Sturmian bounds for H₉⁸⁺ as a piece of the square lattice

Nuclei 1–9, each of charge 1, are fixed in the xy plane at (0,1), (0,2), (1,0), (1,2), (2,0), (2,1), (2,2), (2,3) and (3,2), in units of 0.8. An electron in ℝ³, at distances r₁, …, r₉ from them, has H = −½Δ − 1/r₁ − … − 1/r₉ in atomic units. We enclose its ground energy E.

Bounds are rounded outwards (lower ones down, upper ones up), and the ratios Mv/v up for E's lower bound and down for its upper one. Gaps and percentages of −E come from the printed bounds.

The point group C₂v makes the sites within {1,3}, {2,5}, {4,6} and {8,9} equivalent. The table gives the distances Rᵢⱼ, the potential of the other charges Zⱼ, and ⟨H⟩ (rounded up) in each nucleus's own 1s orbital. Distances, overlaps and matrices are shown rounded, but used unrounded.
site | to 1,3 | to 2,5 | to 4,6 | to 7 | to 8,9 | Σ Zⱼ/Rᵢⱼ | 1s energy
1 | 1.13 | 0.8, 1.79 | 1.13, 1.6 | 1.79 | 2.26, 2.53 | 5.60 | −5.07
2 | 0.8, 1.79 | 2.26 | 0.8, 1.79 | 1.6 | 1.79, 2.4 | 5.66 | −5.02
4 | 1.13, 1.6 | 0.8, 1.79 | 1.13 | 0.8 | 1.13, 1.6 | 6.96 | −5.78
7 | 1.79 (×2) | 1.6 (×2) | 0.8 (×2) | – | 0.8 (×2) | 7.37 | −5.83
8 | 2.26, 2.53 | 1.79, 2.4 | 1.13, 1.6 | 0.8 | 1.13 | 5.46 | −4.96
Site 7 gives E ≤ −5.83, and merging all 9 units of charge gives E ≥ −40.5.

In the inner product of −½Δ + k²/2, k/rᵢ = Σₙ Pᵢₙ/n, where Pᵢₙ projects on the n² Sturmians of shell n about site i (hydrogen orbitals, all with exponent k). So H ≥ −k²/2 exactly when K = Σ ZᵢPᵢₙ/n is at most k (Birman–Schwinger). Past shell N, replacing 1/n by 1/(N+1) raises K and gives a lower bound on E, while replacing it by 0 gives an upper bound. As Σₙ Pᵢₙ = 1, either leaves a finite matrix.

For N = 1, K ≤ 4.5 + ½Σ ZᵢPᵢ₁, and that sum's nonzero eigenvalues are those of Mᵢⱼ = S(Rᵢⱼ)Zⱼ, with the overlap S(R) = (1+kR)e^(−kR). For a positive v, the top one lies between the least and greatest (Mv)ᵢ/vᵢ (Collatz–Wielandt). At k = 5.2, S(0.8) = 0.081, S(1.13) = 0.019, S(1.6) = 0.0023, S(1.79) = 0.00094 and the rest are under 0.0005. Here are M, with its columns summed over equivalent sites, and a v:
M | 1,3 | 2,5 | 4,6 | 7 | 8,9 | v | Mv/v
1 | 1.019 | 0.081 | 0.021 | 0.001 | <0.001 | 1 | 1.124
2 | 0.081 | 1.000 | 0.081 | 0.002 | 0.001 | 1 | 1.167
4 | 0.021 | 0.081 | 1.019 | 0.081 | 0.021 | 1 | 1.225
7 | 0.002 | 0.005 | 0.161 | 1 | 0.161 | 1 | 1.329
8 | <0.001 | 0.001 | 0.021 | 0.081 | 1.019 | 1 | 1.123
So K ≤ 4.5 + 1.329/2 ≤ 5.2, and E ≥ −13.52.
For the upper bound, K ≥ Σ ZᵢPᵢ₁. At k = 2.4, S(0.8) = 0.428, S(1.13) = 0.246, S(1.6) = 0.104, S(1.79) = 0.072, S(2.26) = 0.028, S(2.4) = 0.021 and S(2.53) = 0.016. Here are M, with its columns summed over equivalent sites, and a v:
M | 1,3 | 2,5 | 4,6 | 7 | 8,9 | v | Mv/v
1 | 1.246 | 0.500 | 0.350 | 0.072 | 0.044 | 2 | 2.424
2 | 0.500 | 1.028 | 0.500 | 0.104 | 0.094 | 2 | 2.528
4 | 0.350 | 0.500 | 1.246 | 0.428 | 0.350 | 3 | 2.474
7 | 0.145 | 0.208 | 0.856 | 1 | 0.856 | 3 | 2.662
8 | 0.044 | 0.094 | 0.350 | 0.428 | 1.246 | 2 | 2.551
So K reaches 2.424 ≥ 2.4, and E ≤ −2.88.

More shells, with k tuned, give these bounds in interval arithmetic. Only functions invariant under C₂v are needed, as the ground state is positive.
N | functions | tail 9/(N+1) | lower | upper | gap/(−E) | time
1 | 5 | 9/2 | −13.1 | −3.0 | 137% | 40 ms
2 | 19 | 3 | −8.54 | −4.80 | 51% | 20 ms
3 | 47 | 9/4 | −7.64 | −6.19 | 20% | 30 ms
4 | 93 | 9/5 | −7.45 | −6.99 | 6.2% | 30 ms
6 | 258 | 9/7 | −7.395 | −7.340 | 0.75% | 80 ms
8 | 550 | 1 | −7.387 | −7.368 | 0.26% | 0.3 s
12 | 1659 | 9/13 | −7.3825 | −7.3773 | 0.070% | 2.9 s
From N = 8 to 12 the gap falls like N^−3.2. The upper bound passes site 7's −5.83 by N = 3. An uncertified Ritz calculation in 423 Gaussians gives −7.3804.

A cut only misprices the weight beyond it. Here, uncertified, are the N = 12 trial state's weights ⟨Pᵢₙ⟩ in percent, the Gaussians' ⟨1/rᵢ⟩ = −∂E/∂Zᵢ, and the same derivative of the N = 2 lower bound.
site | n=1 | 2 | 3 | 4 | 5 | 6 | n>6 | ⟨1/rᵢ⟩ | at N=2
1 | 4.0 | 14.5 | 28.4 | 29.8 | 15.7 | 4.4 | 3.2 | 0.762 | 1.15
2 | 4.8 | 16.3 | 29.3 | 28.7 | 14.6 | 3.5 | 2.8 | 0.792 | 1.20
4 | 27.2 | 38.6 | 25.8 | 6.4 | 1.1 | 0.4 | 0.5 | 1.34 | 1.66
7 | 36.0 | 39.1 | 18.6 | 4.4 | 1.2 | 0.3 | 0.4 | 1.49 | 2.10
8 | 6.2 | 22.1 | 35.3 | 24.3 | 8.2 | 2.1 | 1.8 | 0.877 | 1.36
So ⟨−½Δ⟩ ≈ −7.380 + 2×0.762 + 2×0.792 + 2×1.34 + 1.49 + 2×0.877 ≈ 1.7. Cutting only some sites from 8 shells to 2 drops the lower bound from −7.387 to −7.741 for {1,3} (4.8% of −E), −7.685 for {2,5} (4.0%), −7.617 for {8,9} (3.1%), −7.434 for {4,6} (0.64%) and −7.405 for {7} (0.24%).

Changing the charge of {8,9}, at N = 8:
charge | E
0.25 | [−6.223, −6.209]
0.5 | [−6.582, −6.567]
0.75 | [−6.967, −6.951]
1 | [−7.387, −7.368]
1.25 | [−7.850, −7.827]
1.5 | [−8.366, −8.335]
E is concave in it, with slope −2⟨1/r₈⟩. So the chords from 1 to 0.75 and 1.25 prove 0.80 ≤ ⟨1/r₈⟩ ≤ 0.964.